A Coulomb centre in an anisotropic trap

A particle in three dimensions has H = p₁² + p₂² + (9/4)p₃² − 1/r + x² + z²/4, with ħ = 1 and momenta p₁, p₂, p₃ along x, y, z. Enclose its lowest energy E₀.

Bounds are rounded outwards (lower ones down, upper ones up). Gaps and percentages come from the rounded numbers as printed.

Split the coefficient of pᵢ² as sᵢ² + tᵢ². Expanding Σ‖(sᵢ∂ᵢ + κxᵢ/r)ψ‖² ≥ 0 gives Σsᵢ²pᵢ² ≥ (κ/r)Σsᵢ(1 − xᵢ²/r²) − κ², and the last sum is at least that of the two smallest sᵢ, so κ can be set to cancel the Coulomb term. The rest of each kinetic term goes to the trap, as t²p² + w²x² ≥ tw.

All of the kinetic energy: s = (1, 1, 3/2) needs κ = 1/(1 + 1) = 1/2, so E₀ ≥ −1/4 = −0.25.

One share for all axes: s = (3/5, 3/5, 9/10) leaves t = (4/5, 4/5, 6/5), and needs κ = 1/(3/5 + 3/5) = 5/6, so E₀ ≥ −25/36 + 4/5 + 3/5 = 127/180 > 0.70.

A share for each axis: s = (3/5, 1, 9/10) leaves t = (4/5, 0, 6/5), and needs κ = 1/(3/5 + 9/10) = 2/3, so E₀ ≥ −4/9 + 4/5 + 3/5 = 43/45 > 0.95.

A radial state sees the averages over the axes, (17/12)(−∇² + V) with V = 5r²/17 − 12/(17r); call the bracket's lowest level ε. The state ψ = e^(−a²r²/2) has ⟨rⁿ⁺²⟩/⟨rⁿ⟩ = (n + 3)/(2a²) and ⟨r⟩ = 2/(√π·a), and kinetic energy 3a²/2. So ⟨−∇² + V⟩ = 3a²/2 + 15/(34a²) − 24a/(17√π), which has a minimum near a = 0.813, and a = 4/5 gives ε ≤ 24/25 + 375/544 − 96/(85√π) < 1.02. Hence, from the unrounded value, E₀ ≤ (17/12)ε ≤ 7477/3200 − 8/(5√π) < 1.44.

So 0.95 ≤ E₀ ≤ 1.44, a gap of 42% of the kinetic energy (1.18). Numerically (uncertified) E₀ ≈ 1.107. On the same scale the lower bounds −0.25, 0.70 and 0.95 miss it by 115%, 34% and 13%, and the upper by 28%.